Completing the square for He₂H₂⁵⁺ as a piece of the square lattice

Nuclei 1–4, of charges 1, 2, 2, 1, are fixed in the xy plane at (0,1), (1,0), (1,1) and (2,1), in units of 1.5. An electron in ℝ³, at distances r₁, …, r₄ from them, has H = −½Δ − 1/r₁ − 2/r₂ − 2/r₃ − 1/r₄ in atomic units. We bound its ground energy E from below by an inequality that holds point by point.

Bounds are rounded outwards (lower ones down, upper ones up). Gaps, and the percentages of them closed, come from the printed numbers.

For any real vector field F, ‖∇ψ + Fψ‖² ≥ 0 shows that E is at least the infimum of W = V + ½div F − ½|F|², V being H's potential. With unit vectors uᵢ pointing away from the nuclei, div uᵢ = 2/rᵢ. So F = u₁ + 2u₂ + 2u₃ + u₄ cancels V exactly, but reaches |F| = 6 far away and proves only E ≥ −18.

The point group C₂v makes the sites within {1,4} equivalent. The distances are
site | to 1 | to 2 | to 3 | to 4
1 | 0 | 2.12 | 1.5 | 3
2 | 2.12 | 0 | 1.5 | 2.12
3 | 1.5 | 1.5 | 0 | 1.5

Keep those cusps but let F = Σ fᵢuᵢ weaken with tᵢ = rᵢ/(rᵢ + 1.5). Then V + ½div F = Σ [(fᵢ − Zᵢ)/rᵢ + ½uᵢ·∇fᵢ], Zᵢ being the charges. Tuning the coefficients, and then searching among round ones nearby, gives
f₁ = 1 − 3t₁ − 5t₁² − 0.5t₁t₂ + t₁t₃ + 0.5t₁t₄,
f₂ = 2 − 4t₂ − 3t₂² + 2t₂(t₁+t₄) + 2.5t₂t₃,
f₃ = 2 − 1.5t₃ + 2t₃² + 2.5t₃(t₁+t₄) + 5.5t₃t₂,
and the others by symmetry. Far away every t is 1, so Σ fᵢ = 2×(−6) + 1.5 + 13 = 2.5 and W = −3.125. At some nearer points, in floating point, with W from the two rounded columns before it:
point | all tᵢ | all fᵢ | V + ½div F | ½F² | W
centroid | 0.51 0.43 0.20 0.51 | −1.69 0.82 2.76 −1.69 | −3.649 | 0.628 | −4.277
midway 2–3 | 0.53 0.33 0.33 0.53 | −1.75 1.31 3.21 −1.75 | −3.859 | 0.056 | −3.915
midway 1–3 | 0.33 0.53 0.33 0.60 | −0.43 0.48 3.47 −2.46 | −3.323 | 1.462 | −4.785
midway 1–2 | 0.41 0.41 0.41 0.61 | −0.89 1.11 3.73 −2.46 | −3.440 | 1.569 | −5.009
1.5 beyond 1, seen from the centroid | 0.50 0.70 0.66 0.75 | −1.41 0.64 6.52 −3.63 | −1.610 | 2.208 | −3.818
At a nucleus W stays finite, but can depend on the direction of approach: −4.34 ± 0.44 at 1, −4.97 ± 0.03 at 2 and −4.91 ± 0.08 at 3. The lowest value that a search finds is −5.187, at the distances 2.1, 1.5, 0.82, 1.2 from the nuclei. Points prove nothing between them, so interval arithmetic covers space, up to symmetry, with about 200000 boxes, and proves W ≥ −5.19 in all of them and beyond. Hence E ≥ −5.19.

W is concave in the coefficients, so tuning them is a convex problem. The proved floors below come from unrounded coefficients, tuned with a penalty on their size and a margin far away to spare boxes; the last column is the optimum without those, on sample points and uncertified. If ten million boxes give no proof, the penalty is raised, and the table counts only the last try. Gaps are measured from the top of −4.857 ≤ E ≤ −4.845, which 15 Sturmian shells give in 2.1 s.
terms in fᵢ | coefficients | E ≥ | gap/(−E) | boxes | time | optimum
tᵢ | 3 | −7.78 | 61% | 3000 | 0.7 s | −7.71
up to tᵢ² | 6 | −6.64 | 37% | 200000 | 0.7 s | −6.58
up to tᵢ⁴ | 12 | −5.56 | 15% | 60000 | 0.8 s | −5.52
up to tᵢ², tᵢtⱼ | 13 | −5.11 | 5.5% | 800000 | 4.2 s | −5.10
up to tᵢ³, tᵢtⱼ | 16 | −5.06 | 4.4% | 2000000 | 8.7 s | −5.05
up to tᵢ⁴, tᵢtⱼ, tᵢ²tⱼ, tᵢtⱼ² | 33 | −4.915 | 1.4% | 2000000 | 7.8 s | −4.909

From the optimum −6.58, two more powers of tᵢ close 61% of the gap, and the products tᵢtⱼ instead close 85%. Leaving out one product and its symmetric partners lowers the optimum −5.10 to −5.26 for t₂t₃ (1.5 apart), but widens the fourth row's optimal gap by under a fifth for t₁t₂ (2.12 apart), t₁t₃ (1.5 apart) or t₁t₄ (3 apart).